N-representability conditions along a potential curve: starting from one C–C π bond and one C–C σ bond of cis-hex-3-ene-1,5-diyne

We compare three geometries.
A. cis-hex-3-ene-1,5-diyne (C₆H₄, SMILES C#C/C=C\C#C, with its heavy atoms numbered from the left). Bond lengths in Å: C4–C5 1.41; C5–C6 1.20.
B. cis-hex-3-ene-1,5-diyne, with its C4–C5 bond stretched from 1.41 to 2.00 Å. Bond lengths in Å: C5–C6 1.20.
C. cis-hex-3-ene-1,5-diyne, with its C4–C5 bond stretched from 1.41 to 2.90 Å. Bond lengths in Å: C5–C6 1.20.

We keep 4 electrons in 4 atom-centred combinations of RHF/6-31G orbitals, and freeze the other 36. They are 1 = sp(C4→C5), 2 = sp(C5→C4), 3 = p(C5), 4 = p(C6).

H = Σ h_pq E_pq + ½ Σ (pq|rs)(E_pq E_rs − δ_qr E_ps), where E_pq = a_p†a_q + b_p†b_q, and a and b annihilate up and down electrons. Our bounds are for this finite model, defined by these rounded integrals, with h_pq = h_qp, (pq|rs) = (qp|rs) = (rs|pq) and all others zero. All energies are in millihartree. H leaves out the nuclear repulsion and the frozen electrons' energy, which change with the geometry, so only the gaps can be compared between geometries. Each integral is given at A/B/C.
h11 = −1559/−1273/−940, h22 = −1910/−1777/−1607, h33 = −1698/−1558/−1457, h44 = −1225/−1180/−1133, h12 = −580/−215/−88, h13 = 0/0/−1, h14 = 2/1/1, h23 = 1/0/0, h24 = −3/−1/−1, h34 = −161/−160/−162
(11|11) = 847/713/620, (11|22) = 541/391/264, (11|33) = 401/301/210, (11|44) = 220/179/142, (22|22) = 856/725/628, (22|33) = 648/590/545, (22|44) = 312/298/281, (33|33) = 647/636/632, (33|44) = 354/350/348, (44|44) = 623/628/625
(12|12) = 13/10/6, (13|13) = 2/1/1, (14|14) = 1/0/0, (23|23) = 88/77/74, (24|24) = 2/3/3, (34|34) = 6/6/6
(11|12) = 5/−14/−19, (11|13) = −1/−1/0, (11|23) = 1/0/0, (11|34) = −12/−6/−3, (22|12) = 13/−4/−5, (22|13) = −2/−1/0, (22|23) = 2/0/0, (22|24) = −1/0/0, (22|34) = −23/−19/−17, (33|12) = 0/−8/−8, (33|13) = −2/−1/−1, (33|23) = 1/0/0, (33|34) = −12/−11/−10, (44|12) = −2/−3/−4, (44|13) = −1/0/0, (44|23) = 2/1/0, (44|34) = −11/−11/−11
(12|34) = 0/1/1, (13|23) = 4/1/2, (14|23) = 2/1/1, (14|24) = 0/0/−1, (23|24) = −10/−10/−9

We want one set of conditions that bounds the energy E of the lowest singlet well at all three geometries. Which are needed where? The variational 2-RDM (two-electron reduced density matrix) lower bound, or bootstrap, is a semidefinite program. Its unknowns are the one- and two-body moments (expectation values), and it minimizes ⟨H⟩ under conditions that the true state meets. The moments that it finds, the minimizer, need not be those of any state. They can be taken real, and averaged over spin rotations. We start with the sum rules ⟨N⟩ = 4, ⟨E_pq N⟩ = 4⟨E_pq⟩ and ⟨S²⟩ = 0, and with ⟨O†O⟩ ≥ 0 for every O that removes two electrons (the P condition), adds two (Q) or moves one (G). At each step we try further conditions, going on to larger ones, up to a limit, if none gains much. We shortlist them by their results, and from that list keep the cheapest that lowers the largest gap at least half as much as the best.

For orbital 1, say, α1 = a1†a1, β1 = b1†b1, α1′ = 1 − α1, n1 = E11, m1 = 2 − n1, q1 = n1 − 1, S1 is its spin, and s1 projects on single occupation. Numbers are computed in floating point unless they are called proved. Proved bounds are rounded outwards. Unproved energies and gains can be off by 1 in their last digit, as we round them so that they add up. Working uses the printed numbers, an expectation value given without working uses the unrounded moments, and a 0 may be a small number rounded.

The upper bounds come from trial states. Their main configurations are given as the number of electrons in each orbital, with their weights rounded down.
At A, the lowest singlet eigenvector is at −5242.666, with 1111 37.5%, 0211 15.4%, 2011 13.1%, 1102 9.9%, 1120 9.0%, 0202 4.7%.
At B, the lowest singlet eigenvector is at −4315.548, with 1111 43.3%, 0211 16.4%, 1102 10.3%, 1120 10.3%, 2011 7.3%, 0202 5.2%.
At C, the lowest singlet eigenvector is at −3769.684, with 1111 47.4%, 0211 17.4%, 1120 12.0%, 1102 10.2%, 0202 5.9%, 0220 3.2%.

Step 1. P, Q and G leave gaps of 1.484, 2.783 and 3.691.

We look at A. We show a few of the moments, rounded, in units of 10⁻⁴. We mostly pick ones that differ a lot from the trial state's, or that a test below depends on.
moment | meaning | trial state | minimizer
S1·S2 | spin correlation of sp(C4→C5) and sp(C5→C4) | −4232 | −4288
S1·S3 | spin correlation of sp(C4→C5) and p(C5) | −175 | −193
S1·S4 | spin correlation of sp(C4→C5) and p(C6) | 164 | 193
S2·S3 | spin correlation of sp(C5→C4) and p(C5) | 164 | 193
S2·S4 | spin correlation of sp(C5→C4) and p(C6) | −175 | −193
E31E32 | electrons from sp(C4→C5) to p(C5) and from sp(C5→C4) to p(C5) | −38 | −179
E32E42 | electrons from sp(C5→C4) to p(C5) and from sp(C5→C4) to p(C6) | 48 | 218
Against the trial state, the minimizer changes the terms of H that move no electrons by −3.20. Among the others, it saves most on moving two electrons from sp(C5→C4) to p(C5) and p(C6) (−0.34), then two electrons from sp(C4→C5) and sp(C5→C4) to p(C5) (−0.11).

To find the numbered tests, we scan thousands of simple inequalities at the minimizer, and pick a few that it breaks, favouring short ones with a large estimated gain. For contrast, we sometimes add one that it meets.

Erdahl's T1 condition is ⟨O†O + OO†⟩ ≥ 0 for any sum O of products of three annihilators. The three-body terms cancel.
(1) This tests the amplitude for moving two electrons from sp(C4→C5) and p(C5) to sp(C5→C4) and p(C6) with the T1 operators u = a1a2b3, v = b1a2a3 and w = a2b2a4, writing (u,v) for ⟨u†v + vu†⟩.
(u,u) = ⟨α1α2β3 + α1′α2′β3′⟩ = ⟨1 − α1 − α2 − β3 + α1α2 + α1β3 + α2β3⟩ = 10000 − 4812 − 5188 − 4902 + 0 + 2470 + 2433 = 1
(v,v) = ⟨β1α2α3 + β1′α2′α3′⟩ = ⟨1 − β1 − α2 − α3 + β1α2 + β1α3 + α2α3⟩ = 10000 − 4812 − 5188 − 4902 + 2859 + 2470 + 2561 = 2988
(w,w) = ⟨α2β2α4 + α2′β2′α4′⟩ = ⟨1 − α2 − β2 − α4 + α2β2 + α2α4 + β2α4⟩ = 10000 − 5188 − 5188 − 5098 + 2329 + 2627 + 2756 = 2238
(u,v) = ⟨−a1†b3†b1a3⟩ = −129
(u,w) = ⟨a4†b2†b3a1⟩ = 80
(v,w) = ⟨−a4†b2†b1a3⟩ = −2460
For O = 8u + v + w, (O,O) = 64(1) + 2988 + 2238 + 16(−129) + 16(80) + 2(−2460) = −414, which is impossible. The trial state gives 86.

(2) An orbital that is empty or doubly occupied acts as a spin ½ (Anderson's pseudospin), which adding a pair flips. W = ¼[(n3 − 1)(n4 − 1) − (E34² + E43²)] is a product of the pseudospins of p(C5) and p(C6). It is ¼ or −¾ if neither is singly occupied, and otherwise 0. So W ≥ −¾(1 − s3).
⟨¾(1 − s3) + W⟩ = ⟨¾ − ¾ s3 + ¼ q3q4 − ½ E43²⟩ = 7500 − ¾(6645) + ¼(−3355) − ½(3346) = 4.5, so it holds. The trial state gives 10.2.

We look at B.
moment | meaning | trial state | minimizer
S1·S2 | spin correlation of sp(C4→C5) and sp(C5→C4) | −4770 | −4865
S2·S3 | spin correlation of sp(C5→C4) and p(C5) | 330 | 370
S3·S4 | spin correlation of p(C5) and p(C6) | −5001 | −5101
E31E32 | electrons from sp(C4→C5) to p(C5) and from sp(C5→C4) to p(C5) | −46 | −335
E32E42 | electrons from sp(C5→C4) to p(C5) and from sp(C5→C4) to p(C6) | 69 | 353
Against the trial state, the minimizer changes the terms of H that move no electrons by −5.18. Among the others, it saves most on moving two electrons from sp(C5→C4) to p(C5) and p(C6) (−0.57).

(3) This tests the amplitude for moving two electrons from sp(C4→C5) and p(C5) to sp(C5→C4) and p(C6) with the T1 operators u = b2a3a4, v = a1a3b3 and w = a2a3b4.
(u,u) = ⟨β2α3α4 + β2′α3′α4′⟩ = ⟨1 − β2 − α3 − α4 + β2α3 + β2α4 + α3α4⟩ = 0
(v,v) = ⟨α1α3β3 + α1′α3′β3′⟩ = ⟨1 − α1 − α3 − β3 + α1α3 + α1β3 + α3β3⟩ = 1738
(w,w) = ⟨α2α3β4 + α2′α3′β4′⟩ = ⟨1 − α2 − α3 − β4 + α2α3 + α2β4 + α3β4⟩ = 3647
(u,v) = ⟨−a4†b2†b3a1⟩ = −123
(u,w) = ⟨−a2†b4†b2a4⟩ = −246
(v,w) = ⟨a2†b4†b3a1⟩ = 2408
For O = 5u − v + w, (O,O) = 25(0) + 1738 + 3647 − 10(−123) + 10(−246) − 2(2408) = −661, which is impossible. The trial state gives 89.

We look at C.
moment | meaning | trial state | minimizer
q3 | excess electrons in p(C5) | −47 | −95
s1 | sp(C4→C5) singly occupied | 6973 | 7030
S1·S2 | spin correlation of sp(C4→C5) and sp(C5→C4) | −5150 | −5228
S3·S4 | spin correlation of p(C5) and p(C6) | −4966 | −5091
E32² | a pair from sp(C5→C4) to p(C5) | −103 | −206
Against the trial state, the minimizer changes the terms of H that move no electrons by −6.03. Among the others, it saves most on moving a pair from sp(C5→C4) to p(C5) (−0.76), then two electrons from sp(C5→C4) to p(C5) and p(C6) (−0.43).

(4) X = α1 + β1 + α2 − 1 takes integer values, so X(X − 1) ≥ 0.
⟨½X(X − 1)⟩ = ⟨1 − α1 − β1 − α2 + α1β1 + α1α2 + β1α2⟩ = 10000 − 3856 − 3856 − 6155 + 341 + 16 + 3502 = −8, which is impossible. The trial state gives 4. Mixing in 8/12 ≈ 67% of the trial state would repair it, so alone it can close at most that much of the gap.

(5) This tests the spins and occupations of sp(C4→C5), sp(C5→C4) and p(C5) with the T1 operators u = a1a2b3, v = a3a4b4 and w = b1a2a3.
(u,u) = ⟨α1α2β3 + α1′α2′β3′⟩ = ⟨1 − α1 − α2 − β3 + α1α2 + α1β3 + α2β3⟩ = 5
(v,v) = ⟨α3α4β4 + α3′α4′β4′⟩ = ⟨1 − α3 − α4 − β4 + α3α4 + α3β4 + α4β4⟩ = −3, which is already impossible
(w,w) = ⟨β1α2α3 + β1′α2′α3′⟩ = ⟨1 − β1 − α2 − α3 + β1α2 + β1α3 + α2α3⟩ = 3853
(u,v) = 0
(u,w) = ⟨−a1†b3†b1a3⟩ = −367
(v,w) = ⟨−a4†b4†b1a2⟩ = 193
For O = 9u − 4v + w, (O,O) = 81(5) + 16(−3) + 3853 − 72(0) + 18(−367) − 8(193) = −3940, which is impossible. The trial state gives 1063. So alone it can close at most 3940/5003 ≈ 79% of the gap.

T2 is like T1, but for products of a creator followed by two annihilators. Braces limit O to some orbitals. Three sets in braces give the orbitals for each of O's three factors. We can ask that a few orbitals have a positive reduced density matrix, with only the electron numbers and spins that the other orbitals can complete. Its higher moments are new unknowns, shared with any other condition on those orbitals.
A condition's cost is its number of Lagrange multipliers: one for an equation or inequality, and r(r + 1)/2 for each spin block with r rows, which makes 424 for P, Q and G. Its gain is the rise in the bound when we add it and solve again.
To search for good orbitals for a type of condition, we estimate the gains of many choices at one geometry, solve with up to three of the most promising, and list the best at that geometry. Other candidates may just take the orbitals of a numbered test. In all we solve with 17 conditions, and list 11.
condition | cost | gain at A | gain at B | gain at C | largest gap
(3) alone | 1 | 0.347 | 1.156 | 0.771 | 2.920
(5) alone | 1 | 0.001 | 0.649 | 0.830 | 2.861
(4) alone | 1 | 0.000 | 0.000 | 0.126 | 3.565
T1 on {1,2} | 3 | 0.000 | 0.000 | 0.128 | 3.563
(5) with any coefficients | 6 | 0.485 | 0.980 | 1.025 | 2.666
T2 on {2}†{3}{3,4} | 7 | 0.227 | 0.622 | 0.459 | 3.232
(4) for every choice of orbitals | 12 | 0.000 | 0.000 | 0.127 | 3.564
density matrix of {3,4} | 15 | 0.000 | 0.000 | 0.060 | 3.631
density matrix of {1,2} | 15 | 0.000 | 0.000 | 0.128 | 3.563
T1 on {2}{1,2}{3,4} | 24 | 0.814 | 1.637 | 1.795 | 1.896
T2 on {1,2}†{4}{3,4} | 24 | 0.882 | 1.647 | 1.502 | 2.189
We keep (5) with any coefficients, and the gaps become 0.999, 1.803 and 2.666.

Step 2. The largest gap is at C.
moment | meaning | trial state | minimizer
s1 | sp(C4→C5) singly occupied | 6973 | 7046
S1·S3 | spin correlation of sp(C4→C5) and p(C5) | −569 | −641
S2·S3 | spin correlation of sp(C5→C4) and p(C5) | 489 | 564
E32² | a pair from sp(C5→C4) to p(C5) | −103 | −150
E21m1 | an electron from sp(C4→C5) to sp(C5→C4), times holes in sp(C4→C5) | 6020 | 5968

(6) This tests the amplitude for moving two electrons from sp(C4→C5) and sp(C5→C4) to p(C5) and p(C6) with the T1 operators u = a1b1a2, v = a1a2b2 and w = b1a3a4.
(u,u) = ⟨α1β1α2 + α1′β1′α2′⟩ = ⟨1 − α1 − β1 − α2 + α1β1 + α1α2 + β1α2⟩ = −9, which is already impossible
(v,v) = ⟨α1α2β2 + α1′α2′β2′⟩ = ⟨1 − α1 − α2 − β2 + α1α2 + α1β2 + α2β2⟩ = 23
(w,w) = ⟨β1α3α4 + β1′α3′α4′⟩ = ⟨1 − β1 − α3 − α4 + β1α3 + β1α4 + α3α4⟩ = 70
(u,v) = ⟨b2†b1 − b2†b1α1 − b2†b1α2⟩ = −20
(u,w) = ⟨−a3†a4†a2a1⟩ = −23
(v,w) = 0
For O = 3u + v + w, (O,O) = 9(−9) + 23 + 70 + 6(−20) + 6(−23) + 2(0) = −246, which is impossible. The trial state gives 19.5.

(7) X = q1 + q2, the electrons in sp(C4→C5) and sp(C5→C4) less 2, takes integer values, so X² ≥ X.
⟨X⟩ = ⟨q1 + q2⟩ = −2245 + 2325 = 80
⟨X²⟩ = ⟨2 − s1 − s2 + 2 q1q2⟩ = 20000 − 7046 − 6981 + 2(−2973) = 27
⟨½X(X − 1)⟩ = ½(27) − ½(80) = −26.5, which is impossible. The trial state gives 11.6. So alone it can close at most 26.5/38.1 ≈ 70% of the gap.

Doublet or quartet limits O to that spin.
We solve with 15 conditions, and list 9.
condition | cost | gain at A | gain at B | gain at C | largest gap
(7) alone | 1 | 0.000 | 0.096 | 0.208 | 2.458
T1 on {1,2} | 3 | 0.000 | 0.104 | 0.340 | 2.326
(6) with any coefficients | 6 | 0.044 | 0.247 | 0.587 | 2.079
(7) for every choice of orbitals | 6 | 0.001 | 0.096 | 0.208 | 2.458
density matrix of {3,4} | 15 | 0.002 | 0.106 | 0.246 | 2.420
density matrix of {1,2} | 15 | 0.001 | 0.106 | 0.340 | 2.326
doublet T1 on {3}{1,2}{3,4} | 21 | 0.456 | 0.808 | 1.155 | 1.511
(6) for every choice of orbitals | 24 | 0.055 | 0.214 | 0.438 | 2.228
doublet T1 on {3}{2,3}{1,3,4} | 28 | 0.609 | 0.936 | 0.793 | 1.873
We keep (6) with any coefficients, and the gaps become 0.955, 1.556 and 2.079.

Step 3. The largest gap is at C.
moment | meaning | trial state | minimizer
q3 | excess electrons in p(C5) | −47 | −74
q2q3 | excess electrons in sp(C5→C4) times excess electrons in p(C5) | −327 | −400
S2·S4 | spin correlation of sp(C5→C4) and p(C6) | −569 | −538
S3·S4 | spin correlation of p(C5) and p(C6) | −4966 | −5015
E32² | a pair from sp(C5→C4) to p(C5) | −103 | −170

(8) This tests the amplitude for moving two electrons from sp(C5→C4) and p(C5) to sp(C4→C5) and p(C6) with the T1 operators u = b2a3a4, v = a2b3a4 and w = a1a4b4.
(u,u) = ⟨β2α3α4 + β2′α3′α4′⟩ = ⟨1 − β2 − α3 − α4 + β2α3 + β2α4 + α3α4⟩ = 32
(v,v) = ⟨α2β3α4 + α2′β3′α4′⟩ = ⟨1 − α2 − β3 − α4 + α2β3 + α2α4 + β3α4⟩ = 3017
(w,w) = ⟨α1α4β4 + α1′α4′β4′⟩ = ⟨1 − α1 − α4 − β4 + α1α4 + α1β4 + α4β4⟩ = 1424
(u,v) = ⟨−a2†b3†b2a3⟩ = 326
(u,w) = ⟨a1†b4†b2a3⟩ = −122
(v,w) = ⟨−a1†b4†b3a2⟩ = −1656
For O = 13u − 2v − w, (O,O) = 169(32) + 4(3017) + 1424 − 52(326) − 26(−122) + 4(−1656) = −1504, which is impossible. The trial state gives 1917.

We solve with 16 conditions, and list 7.
condition | cost | gain at A | gain at B | gain at C | largest gap
T1 on {2}{4}{3,4} | 7 | 0.000 | 0.000 | 0.086 | 1.993
density matrix of {1,2} | 15 | 0.005 | 0.000 | 0.000 | 2.079
(8) for every choice of orbitals | 24 | 0.000 | 0.065 | 0.112 | 1.967
T2 on {3,4}†{1}{1,2} | 24 | 0.255 | 0.485 | 0.441 | 1.638
doublet T1 on {2}{2,3}{1,2,4} | 28 | 0.417 | 0.795 | 0.656 | 1.423
T1 on {2,3,4} | 37 | 0.128 | 0.102 | 0.262 | 1.817
density matrix of {2,3,4} | 78 | 0.908 | 1.408 | 1.583 | 0.496
We keep the density matrix of {2,3,4}, and the gaps become 0.047, 0.148 and 0.496.

Step 4. The largest gap is at C.
moment | meaning | trial state | minimizer
q1q4 | excess electrons in sp(C4→C5) times excess electrons in p(C6) | −327 | −387
q2q3 | excess electrons in sp(C5→C4) times excess electrons in p(C5) | −327 | −387
E32² | a pair from sp(C5→C4) to p(C5) | −103 | −113
E31E32 | electrons from sp(C4→C5) to p(C5) and from sp(C5→C4) to p(C5) | −67 | −47
E41E42 | electrons from sp(C4→C5) to p(C6) and from sp(C5→C4) to p(C6) | −76 | −95

(9) This tests the amplitude for moving a pair from p(C5) to p(C6) with the T1 operators u = a1b1a2, v = a1a4b4 and w = a1a3b3.
(u,u) = ⟨α1β1α2 + α1′β1′α2′⟩ = ⟨1 − α1 − β1 − α2 + α1β1 + α1α2 + β1α2⟩ = 5
(v,v) = ⟨α1α4β4 + α1′α4′β4′⟩ = ⟨1 − α1 − α4 − β4 + α1α4 + α1β4 + α4β4⟩ = 1449
(w,w) = ⟨α1α3β3 + α1′α3′β3′⟩ = ⟨1 − α1 − α3 − β3 + α1α3 + α1β3 + α3β3⟩ = 1831
(u,v) = ⟨−a4†b4†b1a2⟩ = 48
(u,w) = ⟨−a3†b3†b1a2⟩ = 23
(v,w) = ⟨a4†b4†b3a3⟩ = 1599
For O = 15u − 6v + 5w, (O,O) = 225(5) + 36(1449) + 25(1831) − 180(48) + 150(23) − 60(1599) = −2066, which is impossible. The trial state gives 723.

We solve with 16 conditions, and list 8.
condition | cost | gain at A | gain at B | gain at C | largest gap
T1 on {1,2} | 3 | 0.000 | 0.000 | 0.000 | 0.496
(9) with any coefficients | 6 | 0.000 | 0.000 | 0.009 | 0.487
doublet T1 on {1,2}{1,2}{1,4} | 21 | 0.000 | 0.000 | 0.001 | 0.495
T1 on {3}{1,2}{3,4} | 24 | 0.024 | 0.008 | 0.044 | 0.452
T1 on {1,2,4} | 37 | 0.000 | 0.000 | 0.006 | 0.490
T1 on {1}{1,3,4}{2,3,4} | 72 | 0.024 | 0.007 | 0.036 | 0.460
quartet T2 on {1,2,3}†{1,3,4}{2,3,4} | 171 | 0.035 | 0.086 | 0.365 | 0.131
all of T1 | 220 | 0.037 | 0.093 | 0.390 | 0.106
We keep quartet T2 on {1,2,3}†{1,3,4}{2,3,4}, and the gaps become 0.012, 0.062 and 0.131.

T2′ extends T2 by letting each of its two squares add its own single annihilators, on any of the same orbitals, to O.
The non-parallelity error, the largest gap less the smallest, has gone from 2.207 to 0.119. For comparison, P, Q and G would leave 0.023, 0.147 and 0.258 with all of T1 at a cost of 220, or 0.000, 0.030 and 0.063 with all of T2′ at a cost of 2928.

For the conditions that we kept, the Lagrange multipliers write H as a constant plus terms with nonnegative expectation values (a sum-of-squares certificate, too long to print). Rounding them and the trial states, checking in exact arithmetic and rounding the result outwards proves −5242.678 ≤ E(A) ≤ −5242.665, −4315.610 ≤ E(B) ≤ −4315.547 and −3769.815 ≤ E(C) ≤ −3769.684.
Evaluating the certificate in the trial state shows where the remaining gap at C is, rounded so as to add up: 0.021 in P, 0.031 in Q, 0.062 in G, 0.012 in the density matrix of {2,3,4} and 0.005 in quartet T2 on {1,2,3}†{1,3,4}{2,3,4}. The other conditions have under 0.001 each.